Density-matrix bounds for formaldazine (H₂CNNCH₂) as it twists about N1–N2, (6e, 6o)

The model geometry is C2, with these bond lengths in Å: C1–N1, C2–N2 1.26; N1–N2 1.27; C1–H1, C2–H3 1.09; C1–H2, C2–H4 1.08. Angles: N2–N1–C1 132°, H1–C1–N1 124°, H2–C1–N1 118°. Dihedrals: C2–N2–N1–C1 102°, N2–N1–C1–H1 −10°, H2–C1–N1–N2 169°. From there the two halves turn rigidly about N1–N2, until the dihedral C1–N1–N2–C2 is θ = 0°, 30°, 60°, 90°, 120°, 150° and 180°. At each point H is the Coulomb Hamiltonian of 6 electrons in the 6 natural orbitals of a ¹A CASSCF/6-31G solution, with 12 inner orbitals (6 a, 6 b) kept full. This finite model is defined by its integrals in double precision, and its lower bounds say nothing about the continuum.

Orbitals at 90° (C2 labels; main atomic weights):
1 (a): σ(N1–N2); N 2p 84%, N 2s 13%
2 (b): π(C–N); N 2p 51%, C 2p 48%
3 (a): π(C–N); C 2p 51%, N 2p 49%
4 (b): π*(C–N); C 2p 52%, N 2p 47%
5 (a): π*(C–N, N–N); N 2p 50%, C 2p 48%
6 (b): σ*(N1–N2); N 2p 62%, N 2s 34%

E(θ) is H's lowest singlet eigenvalue, in millihartree (mEh) from −186.762 hartree. The correlation energy will mean its depth below the restricted Hartree–Fock solution of H that is reached from Φ, the closed-shell determinant of these orbitals with most weight in that state. How do the lower bounds hold up along this path, and do MP2 or coupled cluster fall below them?

Energy bounds are rounded outwards (lower ones down, upper ones up), and MP2, CCSD and CCSD(T) energies towards E. The bounds' gaps, and the percentages that follow, come from the printed numbers.

⟨H⟩ is linear in the one- and two-electron density matrices (the moments), so its minimum under conditions that every state obeys is a lower bound, here certified in interval arithmetic. The minimizing moments are called the optimum. With annihilators a, occupations n = a†a and their total N, ⟨B†B⟩ ≥ 0 for any linear combination B of monomials aa (D), a†a† (Q) or a†a (G). For aaa (T1) or a†aa (T2), the three-electron terms cancel in ⟨B†B + BB†⟩ ≥ 0. The moments are spin-invariant, and obey the sum rules ⟨X(N − 6)⟩ = ⟨XS_z⟩ = 0 for X = 1 or a†a.

Full CI gives the trial state Ψ (¹A), which is numerically exact, so the gaps below are the lower bounds' own slack.
θ | natural occupations | weight of Φ | correlation energy | E ≤
0° | 1.98 1.93 1.86 0.14 0.07 0.02 | 0.89 | 99.4 | −70.065
30° | 1.98 1.93 1.87 0.13 0.07 0.02 | 0.89 | 98.1 | −71.746
60° | 1.98 1.92 1.90 0.11 0.08 0.02 | 0.90 | 95.4 | −85.083
90° | 1.98 1.91 1.91 0.09 0.09 0.02 | 0.90 | 94.3 | −94.015
120° | 1.98 1.91 1.90 0.10 0.09 0.02 | 0.90 | 94.4 | −94.842
150° | 1.98 1.92 1.89 0.11 0.08 0.02 | 0.90 | 96.0 | −89.151
180° | 1.98 1.93 1.86 0.14 0.07 0.02 | 0.89 | 99.0 | −81.760

Lower bounds, with each gap as a share of the correlation energy:
θ | DQ | DQG | DQG+T1 | DQG+T1+T2
0° | −394 (326%) | −79.71 (9.7%) | −71.789 (1.7%) | −70.342 (0.28%)
30° | −378 (312%) | −80.71 (9.1%) | −73.321 (1.6%) | −71.992 (0.25%)
60° | −338 (265%) | −90.57 (5.8%) | −86.050 (1.0%) | −85.212 (0.14%)
90° | −328 (248%) | −98.24 (4.5%) | −94.858 (0.89%) | −94.117 (0.11%)
120° | −325 (244%) | −99.30 (4.7%) | −95.676 (0.88%) | −94.949 (0.11%)
150° | −354 (276%) | −96.36 (7.5%) | −90.463 (1.4%) | −89.337 (0.19%)
180° | −395 (316%) | −91.46 (9.8%) | −83.453 (1.7%) | −82.040 (0.28%)
mean seconds | 0.04 | 0.08 | 0.1 | 0.6

Next is the DQG optimum, uncertified. An eigenvalue is the least value of a condition's mean square over B with coefficients of norm 1 (– if above −10⁻⁵).
θ | DQG gap | largest difference from Ψ's occupations | T1 eigenvalue | T2 eigenvalue | gap closed by T1
0° | 9.645 | 0.0069 | −0.0099 | −0.017 | 82%
30° | 8.964 | 0.0076 | −0.0096 | −0.017 | 82%
60° | 5.487 | 0.0070 | −0.0049 | −0.0075 | 82%
90° | 4.225 | 0.0028 | −0.0041 | −0.0062 | 80%
120° | 4.458 | 0.0048 | −0.0040 | −0.0064 | 81%
150° | 7.209 | 0.0069 | −0.0095 | −0.016 | 82%
180° | 9.70 | 0.0069 | −0.0097 | −0.017 | 83%

At 0°, Ψ has the leading weights |222000⟩ 0.889, |220200⟩ 0.041, |211110⟩ 0.039 (digits are occupations of that point's natural orbitals, in order). The DQG optimum violates T1, for example on orbitals 3 [π(C–N)], 4 [π*(C–N)] and 5 [π*(C–N, N–N)]. Take B₁ = a₅↑a₄↓a₃↑ and B₂ = a₅↑a₄↑a₃↓ (braces are anticommutators).
rounded mean of | Ψ | DQG
{B₁†, B₁} = n₃↑n₄↓n₅↑ + (1−n₃↑)(1−n₄↓)(1−n₅↑) = 1 − n₃↑ − n₄↓ − n₅↑ + n₃↑n₄↓ + n₃↑n₅↑ + n₄↓n₅↑ | 0.012 | 0.004
{B₂†, B₂} = n₃↓n₄↑n₅↑ + (1−n₃↓)(1−n₄↑)(1−n₅↑) | 0.003 | 0.001
{B₁†, B₂} = [n₅↑ + (1−n₅↑)]a†₃↑a†₄↓a₄↑a₃↓ = a†₃↑a†₄↓a₄↑a₃↓ | 0.006 | 0.007
In the last column the cross term's size exceeds the Cauchy–Schwarz limit √(0.004×0.001) = 0.002. For B = B₁ − B₂, ⟨B†B + BB†⟩ = 0.004 + 0.001 − 2×0.007 = −0.009, against 0.003 in Ψ. Alone, this 2×2 block, the better of two tried, gives E ≥ −79.22, closing 5.1% of the gap.

At 90°, Ψ has the leading weights |222000⟩ 0.903, |211110⟩ 0.042, |202200⟩ 0.013. The DQG optimum violates T2, for example on orbitals 1 [σ(N1–N2)], 2 [π(C–N)], 5 [π*(C–N, N–N)] and 6 [σ*(N1–N2)]. Take B₁ = a†₂↓a₅↑a₁↑ and B₂ = a†₁↓a₆↑a₁↑.
rounded mean of | Ψ | DQG
{B₁†, B₁} = n₁↑(1−n₂↓)n₅↑ + (1−n₁↑)n₂↓(1−n₅↑) = n₂↓ − n₁↑n₂↓ + n₁↑n₅↑ − n₂↓n₅↑ | 0.0292 | 0.0234
{B₂†, B₂} = n₁↑(1−n₁↓)n₆↑ + (1−n₁↑)n₁↓(1−n₆↑) | 0.0009 | 0.0002
{B₁†, B₂} = −[n₁↑ + (1−n₁↑)]a†₁↓a†₅↑a₆↑a₂↓ = −a†₁↓a†₅↑a₆↑a₂↓ | 0.0040 | 0.0075
In the last column the cross term's size exceeds the Cauchy–Schwarz limit √(0.0234×0.0002) = 0.0022. For B = B₁ − 3B₂, ⟨B†B + BB†⟩ = 0.0234 + 9×0.0002 − 6×0.0075 = −0.0198, against 0.0133 in Ψ. Alone, this 2×2 block gives E ≥ −97.85, closing 9.2% of the gap.

That optimum also violates T1, for example on orbitals 2, 3 [π(C–N)] and 5 [π*(C–N, N–N)]. Take B₁ = a₅↑a₂↓a₂↑ and B₂ = a₅↑a₃↓a₃↑.
rounded mean of | Ψ | DQG
{B₁†, B₁} = n₂↑n₂↓n₅↑ + (1−n₂↑)(1−n₂↓)(1−n₅↑) = 1 − n₂↑ − n₂↓ − n₅↑ + n₂↑n₂↓ + n₂↑n₅↑ + n₂↓n₅↑ | 0.0252 | 0.0298
{B₂†, B₂} = n₃↑n₃↓n₅↑ + (1−n₃↑)(1−n₃↓)(1−n₅↑) | 0.0189 | 0.0133
{B₁†, B₂} = [n₅↑ + (1−n₅↑)]a†₂↑a†₂↓a₃↓a₃↑ = a†₂↑a†₂↓a₃↓a₃↑ | 0.0213 | 0.0228
In the last column the cross term's size exceeds the Cauchy–Schwarz limit √(0.0298×0.0133) = 0.0199. For B = B₁ − 2B₂, ⟨B†B + BB†⟩ = 0.0298 + 4×0.0133 − 4×0.0228 = −0.0082, against 0.0156 in Ψ. Alone, this 2×2 block gives E ≥ −98.21, closing 0.7% of the gap.

At 180°, where the DQG gap is largest in mEh, Ψ has the leading weights |222000⟩ 0.890, |220200⟩ 0.042, |211110⟩ 0.037. The DQG optimum violates T1, for example on orbitals 3 [π(C–N)], 4 [π*(C–N)] and 5 [π*(C–N, N–N)]. Take B₁ = a₅↑a₄↓a₃↑ and B₂ = a₅↑a₄↑a₃↓.
rounded mean of | Ψ | DQG
{B₁†, B₁} = n₃↑n₄↓n₅↑ + (1−n₃↑)(1−n₄↓)(1−n₅↑) = 1 − n₃↑ − n₄↓ − n₅↑ + n₃↑n₄↓ + n₃↑n₅↑ + n₄↓n₅↑ | 0.0116 | 0.0049
{B₂†, B₂} = n₃↓n₄↑n₅↑ + (1−n₃↓)(1−n₄↑)(1−n₅↑) | 0.0024 | 0.0008
{B₁†, B₂} = [n₅↑ + (1−n₅↑)]a†₃↑a†₄↓a₄↑a₃↓ = a†₃↑a†₄↓a₄↑a₃↓ | 0.0051 | 0.0067
In the last column the cross term's size exceeds the Cauchy–Schwarz limit √(0.0049×0.0008) = 0.0020. For B = B₁ − B₂, ⟨B†B + BB†⟩ = 0.0049 + 0.0008 − 2×0.0067 = −0.0077, against 0.0038 in Ψ. Alone, this 2×2 block gives E ≥ −91.08, closing 3.9% of the gap.

That optimum also violates T2, for example on orbitals 2 [π(C–N, N–N)], 3 [π(C–N)] and 4 [π*(C–N)]. Take B₁ = a†₄↓a₄↑a₂↑ and B₂ = a†₃↓a₃↑a₂↑.
rounded mean of | Ψ | DQG
{B₁†, B₁} = n₂↑n₄↑(1−n₄↓) + (1−n₂↑)(1−n₄↑)n₄↓ = n₄↓ + n₂↑n₄↑ − n₂↑n₄↓ − n₄↑n₄↓ | 0.0118 | 0.0055
{B₂†, B₂} = n₂↑n₃↑(1−n₃↓) + (1−n₂↑)(1−n₃↑)n₃↓ | 0.0026 | 0.0013
{B₁†, B₂} = [n₂↑ + (1−n₂↑)]a†₃↓a†₄↑a₄↓a₃↑ = a†₃↓a†₄↑a₄↓a₃↑ | 0.0051 | 0.0067
In the last column the cross term's size exceeds the Cauchy–Schwarz limit √(0.0055×0.0013) = 0.0027. For B = B₁ − B₂, ⟨B†B + BB†⟩ = 0.0055 + 0.0013 − 2×0.0067 = −0.0066, against 0.0042 in Ψ. Alone, this 2×2 block gives E ≥ −91.11, closing 3.6% of the gap.

MP2, CCSD (iterated from the CISD amplitudes) and CCSD(T) are floating-point values for the same H, on the restricted Hartree–Fock solution that Φ relaxes to.
θ | HOMO–LUMO gap (hartree) | MP2 | CCSD | CCSD(T)
0° | 0.50 | −32.0 | −69.55 | −70.006
30° | 0.52 | −34.3 | −71.22 | −71.622
60° | 0.59 | −48.5 | −84.72 | −84.918
90° | 0.66 | −57.6 | −93.840 | −93.925
120° | 0.61 | −58.4 | −94.56 | −94.709
150° | 0.55 | −52.4 | −88.59 | −88.95
180° | 0.50 | −43.8 | −81.22 | −81.711
All the values shown lie above the upper bounds, and so above E.

One point's lower bound and another's upper bound enclose E(0°) − E(120°), which the trial energies put at 24.777.
conditions | at least | at most | width over that
DQG | −79.71 − (−94.842) = 15.132 | −70.065 − (−99.30) = 29.235 | 57%
DQG+T1 | −71.789 − (−94.842) = 23.053 | −70.065 − (−95.676) = 25.611 | 10%
DQG+T1+T2 | −70.342 − (−94.842) = 24.5 | −70.065 − (−94.949) = 24.884 | 1.5%
DQG+T1+T2 proves that 120° is the lowest of these points in this orbital space, whereas DQG+T1 cannot rule out 90°.